Thermal magnetization of the spin-½ Heisenberg antiferromagnet in a field on the square-centred square–octagon lattice at T = 12

The infinite square-centred square–octagon lattice has sites A to E in each cell (x,y). The bonds are A–B, A–C, A–D, A–E(0,−1), B–C, B–D(−1,0), B–E, C–D, C–E, D–E and their translates, where a bare letter means cell 0. Each site has Pauli matrices σ = (X, Y, Z), and H is the sum of σᵢ·σⱼ over bonds and −2 Zᵢ over sites. Bound ⟨Z₁⟩, where spin 1 is on A, in any equilibrium state at temperature T = 12 that has all of H's symmetries.

Bounds are rounded outwards (lower ones down, upper ones up), unless marked "about". Gaps come from the printed numbers.

In equilibrium no local operator a can lower the free energy, which gives the energy–entropy balance ⟨a†[H,a]⟩/T ≥ ⟨a†a⟩ ln(⟨a†a⟩/⟨aa†⟩). The right side is convex, and so at least its tangent (1 + t)⟨a†a⟩ − c⟨aa†⟩ whenever c ≥ eᵗ.

Number the nearby sites 2 = B, 3 = C, 4 = D, 5 = E(0,−1), 6 = D(−1,0), 7 = E. Then [H, X₁] = −2iZ₁Y₂ + 2iY₁Z₂ − 2iZ₁Y₃ + 2iY₁Z₃ − 2iZ₁Y₄ + 2iY₁Z₄ − 2iZ₁Y₅ + 2iY₁Z₅ − 4iY₁ and [H, Z₁] = −2iY₁X₂ + 2iX₁Y₂ − 2iY₁X₃ + 2iX₁Y₃ − 2iY₁X₄ + 2iX₁Y₄ − 2iY₁X₅ + 2iX₁Y₅, and so on. Symmetry, with complex conjugation, reduces the averages needed below to m₁ = ⟨Z₁⟩, m₂ = ⟨X₁X₂⟩, m₃ = ⟨Z₁Z₂⟩, m₄ = ⟨X₁X₃⟩, m₅ = ⟨Z₁Z₃⟩, m₆ = ⟨X₁X₅⟩, m₇ = ⟨Z₁Z₅⟩ and m₈ = ⟨Z₃⟩. Each inequality is scaled to whole numbers.

For a lower bound:
a = X₂ + iY₂ has ⟨a†a⟩ = 2 − 2m₁, ⟨aa†⟩ = 2 + 2m₁ and ⟨a†[H,a]⟩ = −8 + 20m₁ − 8m₂ − 8m₃ − 4m₄ − 4m₅ − 4m₆ − 4m₇ + 4m₈, and with t = 1/2, c = 5/3 gives −1 + 24m₁ − 2m₂ − 2m₃ − m₄ − m₅ − m₆ − m₇ + m₈ ≥ 0.
The positive operator (1 + Z₂Z₃)(1 + Z₁Z₃) gives 1 + m₃ + 2m₅ ≥ 0.
The positive operator (1 + X₂X₃)(1 + X₁X₃) gives 1 + m₂ + 2m₄ ≥ 0.
Added with weights 2, 1, 1, these make 48m₁ − 3m₂ − 3m₃ − 2m₆ − 2m₇ + 2m₈ ≥ 0. As no m exceeds 1 in size, m₁ ≥ −1/4.

For an upper bound:
a = X₂ − iY₂ has ⟨a†a⟩ = 2 + 2m₁, ⟨aa†⟩ = 2 − 2m₁ and ⟨a†[H,a]⟩ = 8 − 4m₁ − 8m₂ − 8m₃ − 4m₄ − 4m₅ − 4m₆ − 4m₇ − 4m₈, and with t = 1, c = 11/4 gives 13 − 59m₁ − 4m₂ − 4m₃ − 2m₄ − 2m₅ − 2m₆ − 2m₇ − 2m₈ ≥ 0.
The positive operator (1 − Z₂)(1 − Z₁) gives 1 − 2m₁ + m₃ ≥ 0.
The positive operator (1 − Z₅)(1 − Z₁) gives 1 − 2m₁ + m₇ ≥ 0.
The positive operator (1 + X₂X₃)(1 + X₁X₃) gives 1 + m₂ + 2m₄ ≥ 0.
Added with weights 1, 3, 2, 1, these make 19 − 69m₁ − 3m₂ − m₃ − 2m₅ − 2m₆ − 2m₈ ≥ 0. As no m exceeds 1 in size, m₁ ≤ 29/69, about 0.420.

Imposing this for every a on k connected sites, at 12 equally spaced t up to ±0.6875, with stationarity and positive density matrices on k + 1 sites, is a semidefinite program. Gaps are relative to the last interval's midpoint, 0.119.
k | shapes of k sites | unknown averages | m₁ ≥ | m₁ ≤ | gap | time
1 | 2 | 8 | −0.215 | 0.378 | 498% | 0.2 s
2 | 3 | 31 | 0.061 | 0.174 | 95% | 0.6 s
3 | 5 | 188 | 0.085 | 0.153 | 57% | 14 s

At k = 3, the range is [−1.000, 1.000] without the balance inequalities, [0.081, 0.221] with only the negative t, [0.078, 0.153] with only the positive t, and [0.085, 0.156] with four t up to ±0.5625. Leaving out stationarity changes neither end by as much as 0.001. At other temperatures, with the t spaced to suit, it is [0.035, 0.041] at T = 48, [0.061, 0.080] at T = 24, [0.064, 0.278] at T = 6 and [−0.045, 0.429] at T = 3.